Lower bounds from spin-reflection positivity for a heptagonal antiprism in the attractive Hubbard model

The 14 sites have one orbital each, and the 28 bonds are 1–2–…–14, 1–3, 1–13, 1–14, 2–4, 2–14, 3–5, 4–6, 5–7, 6–8, 7–9, 8–10, 9–11, 10–12, 11–13 and 12–14. The Hamiltonian is H = −t Σ hᵢⱼ + U Σ nᵢ↑nᵢ↓, where hᵢⱼ = Σσ (c†ᵢσ cⱼσ + h.c.) hops along a bond. Here t = −1 and U = −4, so energies are in units of |t|.

E(N) is the lowest energy of this finite lattice model with N electrons. We certify E(4) and its even neighbours.

Bounds are rounded outwards (lower ones down, upper ones up), unless marked ≈. Differences and percentages come from the printed numbers, and errors marked < are rounded up.

Every multiplet of 4 electrons has a state with two of each spin. Its amplitudes form a 91×91 matrix W, indexed by the up and down occupations a and b. H acts as L(W) = TW + WT + D∘W, where T is the one-body operator for two spinless fermions, ∘ multiplies entries and D(a, b) = −4a·b. So D is minus a Gram matrix.

Replacing a Hermitian W by |W| can't raise that term and changes no other, so some lowest state has W₀ ⪰ 0 (Lieb). If W ≻ 0 and L(W) ⪰ eW, then E(4) tr(W₀W) = tr(W₀L(W)) ≥ e tr(W₀W). This matrix form of Barta's bound needs only 91×91 factorizations for 8,281 amplitudes. The one-electron levels are −2.247 (twice), −1.692 (twice), −1.357 (twice), −0.555 (twice), 0, 0.802 (twice), 3.049 (twice) and 4. W = 1 has L(W) = 2T − 8, so the lowest two give e ≈ 2×(−4.494) − 8 = −16.988. The best determinant found gives −11.04679 and a converged Lanczos vector −12.28988. Errors below are measured from the latter, as shares of the correlation energy between the two, 1.24309.

The matrix exp(−βT) is a number-projected BCS state, and multiplying its entries by exp(−gD), a Gutzwiller factor, keeps it positive. With tr W² = 1 and δ = 10⁻⁷ added to the diagonal, the largest e and the Rayleigh quotient bracket E(4) (a dash is below −100):

β | g = 0 | g = 0.05 | g = 0.1 | g = 0.2 | g = 0.3
0.3 | [−13.8, −11.91] | [−14.2, −11.69] | [−14.5, −11.36] | [−15.1, −10.5] | [−15.6, −9.8]
0.5 | [−56, −12.06] | [−14.6, −12.13] | [−13.6, −11.98] | [−14.3, −11.30] | [−15.0, −10.4]
0.7 | [–, −11.92] | [−23, −12.197] | [−12.93, −12.203] | [−13.7, −11.66] | [−14.5, −10.8]
1.5 | [–, −11.29] | [−34, −11.80] | [−19.0, −12.09] | [−13.7, −12.02] | [−13.4, −11.36]
3 | [–, −10.6] | [−42, −11.1] | [−25, −11.49] | [−17.7, −11.79] | [−15.2, −11.46]
10 | [–, −10.1] | [−56, −10.5] | [−37, −10.8] | [−26, −11.2] | [−26, −11.2]

The best lower bound here, at β = 0.7 and g = 0.1, errs by 51%, and the best upper bound, at the same point, by 7.0%. Lanczos vectors grown from W = 1 needn't be positive, so δ is tuned for their lower bounds.

steps | least eigenvalue of W | δ | E(4) ≥ | error | E(4) ≤ | error
4 | −0.003 | 0.03 | −13.53 | 100% | −12.105 | 15%
8 | 0.006 | 0.01 | −12.57 | 23% | −12.2821 | 0.63%
12 | 0.007 | 0.003 | −12.371 | 6.5% | −12.28950 | 0.031%
16 | 0.007 | 3×10⁻⁴ | −12.302 | 0.97% | −12.28986 | 0.0016%
24 | 0.007 | 3×10⁻⁵ | −12.29086 | 0.079% | −12.28988 | <0.0009%

After 54 Lanczos steps, W's eigenvalues begin 0.471, 0.269, 0.269, 0.261 and 0.261. With δ = 10⁻⁷ it proves −12.28989 ≤ E(4) ≤ −12.28988, in 0.02 s. Other sectors go the same way.

N | size of W | free electrons | E(N) ≥ | E(N) ≤ | E(N) − E(N − 2)
2 | 14 | −4.494 | −6.1999 | −6.1998 | –
4 | 91 | −8.988 | −12.2899 | −12.2898 | [−6.0901, −6.0899]
6 | 364 | −12.372 | −18.2363 | −18.2362 | [−5.9465, −5.9463]
8 | 1001 | −15.756 | −24.0283 | −24.0282 | [−5.7921, −5.7919]

So at N = 4 the next pair costs 0.1434 to 0.1438 more than the last, against 1.110 for free electrons.